Checking a proposed bound for the Majorana–Hubbard model on a graph of six sites and nine bonds

The γᵢ are Hermitian, with γᵢγⱼ + γⱼγᵢ = 2δᵢⱼ, and act on 8 states, of both fermion parities. A string is a Hermitian product such as iγ₁γ₂, and squares to 1. A bound on the lowest eigenvalue E₀ is claimed by adding the numbered lines. Is the proof sound, and is the claim true?
  (a) H = iγ₁γ₂ + iγ₁γ₃ + iγ₁γ₄ + 3iγ₂γ₄ + 3iγ₂γ₅ + 3iγ₃γ₄ + 3iγ₃γ₅ + iγ₄γ₅ + iγ₅γ₆ + γ₁γ₂γ₃γ₅
    (1) iγ₁γ₃ + 3iγ₂γ₅ + γ₁γ₂γ₃γ₅ ≥ −3, as the strings commute, and their product keeps the three terms from all being negative
    (2) iγ₁γ₂ ≥ −1
    (3) iγ₁γ₄ + 3iγ₂γ₄ + iγ₄γ₅ ≥ −√11, as these anticommute
    (4) 3iγ₃γ₄ + 3iγ₃γ₅ + iγ₅γ₆ ≥ −√19, as these anticommute
    Claim: E₀ ≥ −4 − √11 − √19
  (b) H = 2iγ₁γ₂ + 2iγ₁γ₃ + 2iγ₁γ₄ + 2iγ₂γ₄ + iγ₂γ₅ + 2iγ₃γ₄ + iγ₃γ₅ − 2iγ₄γ₅ + 2iγ₅γ₆ + γ₁γ₂γ₃γ₅
    (1) 2iγ₁γ₃ + iγ₂γ₅ + γ₁γ₂γ₃γ₅ ≥ −2, as one term is frustrated
    (2) 2iγ₁γ₂ ≥ −2
    (3) 2iγ₁γ₄ + 2iγ₂γ₄ + 2iγ₃γ₄ − 2iγ₄γ₅ ≥ −4, as these anticommute
    (4) iγ₃γ₅ + 2iγ₅γ₆ ≥ −√5, as these anticommute
    Claim: E₀ ≥ −8 − √5
  (c) H = −2iγ₁γ₂ − 2iγ₁γ₃ + 2iγ₁γ₄ − 2iγ₂γ₄ − 2iγ₂γ₅ − 2iγ₃γ₄ − 2iγ₃γ₅ − 2iγ₄γ₅ + 2iγ₅γ₆ + γ₁γ₂γ₃γ₅
    (1) −2iγ₁γ₃ − 2iγ₂γ₅ + γ₁γ₂γ₃γ₅ ≥ −3, as one term is frustrated
    (2) −2iγ₁γ₂ ≥ −2
    (3) 2iγ₁γ₄ − 2iγ₂γ₄ − 2iγ₄γ₅ ≥ −2√3, as these anticommute
    (4) −2iγ₃γ₄ − 2iγ₃γ₅ + 2iγ₅γ₆ ≥ −2√3, as these anticommute
    Claim: E₀ ≥ −5 − 4√3

Proved bounds are rounded outwards (lower ones down, upper ones up). Percentages come from the rounded numbers as printed.

(a) Line by line:
(1) (iγ₁γ₃)(iγ₂γ₅) = γ₁γ₂γ₃γ₅, so when the first two terms are negative the third is positive. The cheapest term to give up leaves −3.
(2) (iγ₁γ₂)² = 1, so the minimum is −1.
(3) (iγ₁γ₄ + 3iγ₂γ₄ + iγ₄γ₅)² = 11, so the minimum is −√11.
(4) iγ₃γ₄ and iγ₅γ₆ commute, and leave the cross term 2(3iγ₃γ₄)(iγ₅γ₆) = −6γ₃γ₄γ₅γ₆. The square is 19 − 6γ₃γ₄γ₅γ₆, so the minimum is −5, not −√19.
The left sides add up to H. With line (4) corrected, the argument proves only E₀ ≥ −3 − 1 − √11 − 5 = −9 − √11 ≥ −12.3167, against the claimed −4 − √11 − √19 ≈ −11.6755.

For an upper bound, start from the uniform mixture with iγ₁γ₃ = 1, iγ₂γ₅ = −1. With c = cos θ and s = sin θ, U = exp(iθG/2) has U†PU = cP + i·sPG if P anticommutes with G. Apply U in turn for
  G = iγ₁γ₅, c₁ = 3/5, s₁ = 4/5
  G = iγ₄γ₅, c₂ = 4/5, s₂ = −3/5
  G = γ₂γ₃γ₄γ₅, c₃ = 4/5, s₃ = −3/5
Only products of the fixed strings have nonzero means in the starting state, so ⟨iγ₁γ₂⟩ = −s₁c₃ = −16/25, ⟨iγ₁γ₃⟩ = c₁c₃ = 12/25, ⟨iγ₁γ₄⟩ = c₂s₃ = −12/25, ⟨iγ₂γ₄⟩ = c₁s₂ = −9/25, ⟨iγ₂γ₅⟩ = −c₁c₂ = −12/25, ⟨iγ₃γ₄⟩ = s₁s₂ = −12/25, ⟨iγ₃γ₅⟩ = −s₁c₂ = −16/25, ⟨iγ₄γ₅⟩ = ⟨iγ₅γ₆⟩ = 0, ⟨γ₁γ₂γ₃γ₅⟩ = −c₂c₃ = −16/25. This gives ⟨H⟩ = −16/25 + 12/25 − 12/25 + 3·(−9/25) + 3·(−12/25) + 3·(−12/25) + 3·(−16/25) − 16/25 = −7.16. That does not contradict the claim.

On any set of mutually anticommuting strings P, Σ⟨P⟩² ≤ 1, because the operator Σ⟨P⟩P has the mean Σ⟨P⟩² and squares to that same number. These inequalities can be added with weights. The weighted sets
  3 × {iγ₁γ₂, iγ₂γ₄, iγ₂γ₅}
  3 × {iγ₁γ₃, iγ₃γ₄, iγ₃γ₅}
  4 × {iγ₁γ₄, iγ₂γ₄, iγ₃γ₄, iγ₄γ₅, γ₁γ₂γ₃γ₅}
  4 × {iγ₂γ₅, iγ₃γ₅, iγ₄γ₅, iγ₅γ₆}
add up to 3⟨iγ₁γ₂⟩² + 3⟨iγ₁γ₃⟩² + 4⟨iγ₁γ₄⟩² + 7⟨iγ₂γ₄⟩² + 7⟨iγ₂γ₅⟩² + 7⟨iγ₃γ₄⟩² + 7⟨iγ₃γ₅⟩² + 8⟨iγ₄γ₅⟩² + 4⟨iγ₅γ₆⟩² + 4⟨γ₁γ₂γ₃γ₅⟩² ≤ 14. By Cauchy–Schwarz, with each squared coupling divided by its coefficient in that sum,
  ⟨H⟩² ≤ 14·(1/3 + 1/3 + 1/4 + 9/7 + 9/7 + 9/7 + 9/7 + 1/8 + 1/4 + 1/4) = 1123/12,
so E₀ ≥ −9.6739. The claim is true, though its proof was not sound.

Hence −9.6739 ≤ E₀ ≤ −7.16, a gap of 35% of the trial energy's depth below the spectrum's mean (at 0). Numerically (uncertified) E₀ ≈ −7.7743, so the lower bound has 76% of the slack.

(b) Line by line:
(1) (iγ₁γ₃)(iγ₂γ₅) = γ₁γ₂γ₃γ₅, so when the first two terms are negative the third is positive. The cheapest term to give up leaves −2.
(2) (2iγ₁γ₂)² = 4, so the minimum is −2.
(3) (2iγ₁γ₄ + 2iγ₂γ₄ + 2iγ₃γ₄ − 2iγ₄γ₅)² = 16, so the minimum is −4.
(4) (iγ₃γ₅ + 2iγ₅γ₆)² = 5, so the minimum is −√5.
The left sides add up to H. So the proof is sound, and E₀ ≥ −8 − √5 ≥ −10.2361.

For an upper bound, start from the state with iγ₁γ₂ = iγ₃γ₄ = iγ₅γ₆ = −1. Apply U in turn for
  G = iγ₃γ₆, c₁ = 15/17, s₁ = 8/17
  G = iγ₂γ₄, c₂ = 15/17, s₂ = 8/17
  G = iγ₃γ₅, c₃ = 15/17, s₃ = 8/17
Then ⟨iγ₁γ₂⟩ = −c₂ = −15/17, ⟨iγ₁γ₃⟩ = ⟨iγ₂γ₄⟩ = 0, ⟨iγ₁γ₄⟩ = −s₂ = −8/17, ⟨iγ₂γ₅⟩ = −c₁s₂s₃ = −960/4913, ⟨iγ₃γ₄⟩ = −c₁c₂c₃ = −3375/4913, ⟨iγ₃γ₅⟩ = −s₁ = −8/17, ⟨iγ₄γ₅⟩ = c₁c₂s₃ = 1800/4913, ⟨iγ₅γ₆⟩ = −c₁c₃ = −225/289, ⟨γ₁γ₂γ₃γ₅⟩ = −s₁c₂ = −120/289. This gives ⟨H⟩ = 2·(−15/17) + 2·(−8/17) − 960/4913 + 2·(−3375/4913) − 8/17 − 2·(1800/4913) + 2·(−225/289) − 120/289 ≤ −7.4508.

Hence −10.2361 ≤ E₀ ≤ −7.4508, a gap of 37% of the trial energy's depth below the spectrum's mean (at 0). Numerically E₀ ≈ −7.5950, so the lower bound has 95% of the slack.

(c) Line by line:
(1) (−iγ₁γ₃)(−iγ₂γ₅) = γ₁γ₂γ₃γ₅, so when the first two terms are negative the third is positive. The cheapest term to give up leaves −3.
(2) (−2iγ₁γ₂)² = 4, so the minimum is −2.
(3) (2iγ₁γ₄ − 2iγ₂γ₄ − 2iγ₄γ₅)² = 12, so the minimum is −2√3.
(4) iγ₃γ₄ and iγ₅γ₆ commute, and leave the cross term 2(−2iγ₃γ₄)(2iγ₅γ₆) = 8γ₃γ₄γ₅γ₆. The square is 12 + 8γ₃γ₄γ₅γ₆, so the minimum is −2√5, not −2√3.
The left sides add up to H. With line (4) corrected, the argument proves only E₀ ≥ −3 − 2 − 2√3 − 2√5 = −5 − 2√3 − 2√5 ≥ −12.9363, against the claimed −5 − 4√3 ≈ −11.9282.

For an upper bound, start from the state with iγ₁γ₂ = iγ₃γ₄ = 1, iγ₅γ₆ = −1. Apply U in turn for
  G = iγ₃γ₆, c₁ = 4/5, s₁ = −3/5
  G = iγ₂γ₄, c₂ = 12/13, s₂ = −5/13
  G = iγ₃γ₅, c₃ = 4/5, s₃ = −3/5
Then ⟨iγ₁γ₂⟩ = c₂ = 12/13, ⟨iγ₁γ₃⟩ = ⟨iγ₂γ₄⟩ = 0, ⟨iγ₁γ₄⟩ = s₂ = −5/13, ⟨iγ₂γ₅⟩ = c₁s₂s₃ = 12/65, ⟨iγ₃γ₄⟩ = c₁c₂c₃ = 192/325, ⟨iγ₃γ₅⟩ = −s₁ = 3/5, ⟨iγ₄γ₅⟩ = −c₁c₂s₃ = 144/325, ⟨iγ₅γ₆⟩ = −c₁c₃ = −16/25, ⟨γ₁γ₂γ₃γ₅⟩ = s₁c₂ = −36/65. This gives ⟨H⟩ = −2·(12/13) + 2·(−5/13) − 2·(12/65) − 2·(192/325) − 2·(3/5) − 2·(144/325) + 2·(−16/25) − 36/65 = −2628/325 ≤ −8.0861. That does not contradict the claim.

The weighted sets
  3 × {iγ₁γ₂, iγ₁γ₃, iγ₁γ₄}
  1 × {iγ₁γ₂, iγ₂γ₄, iγ₂γ₅}
  1 × {iγ₁γ₃, iγ₃γ₄, iγ₃γ₅}
  4 × {iγ₁γ₄, iγ₂γ₄, iγ₃γ₄, iγ₄γ₅, γ₁γ₂γ₃γ₅}
  4 × {iγ₂γ₅, iγ₃γ₅, iγ₄γ₅, iγ₅γ₆}
add up to 4⟨iγ₁γ₂⟩² + 4⟨iγ₁γ₃⟩² + 7⟨iγ₁γ₄⟩² + 5⟨iγ₂γ₄⟩² + 5⟨iγ₂γ₅⟩² + 5⟨iγ₃γ₄⟩² + 5⟨iγ₃γ₅⟩² + 8⟨iγ₄γ₅⟩² + 4⟨iγ₅γ₆⟩² + 4⟨γ₁γ₂γ₃γ₅⟩² ≤ 13. By Cauchy–Schwarz,
  ⟨H⟩² ≤ 13·(4/4 + 4/4 + 4/7 + 4/5 + 4/5 + 4/5 + 4/5 + 4/8 + 4/4 + 1/4) = 13689/140,
so E₀ ≥ −117√35/70 ≥ −9.8884. The claim is true, though its proof was not sound.

Hence −9.8884 ≤ E₀ ≤ −8.0861, a gap of 22% of the trial energy's depth below the spectrum's mean (at 0). Numerically E₀ ≈ −8.3066, so the lower bound has 88% of the slack.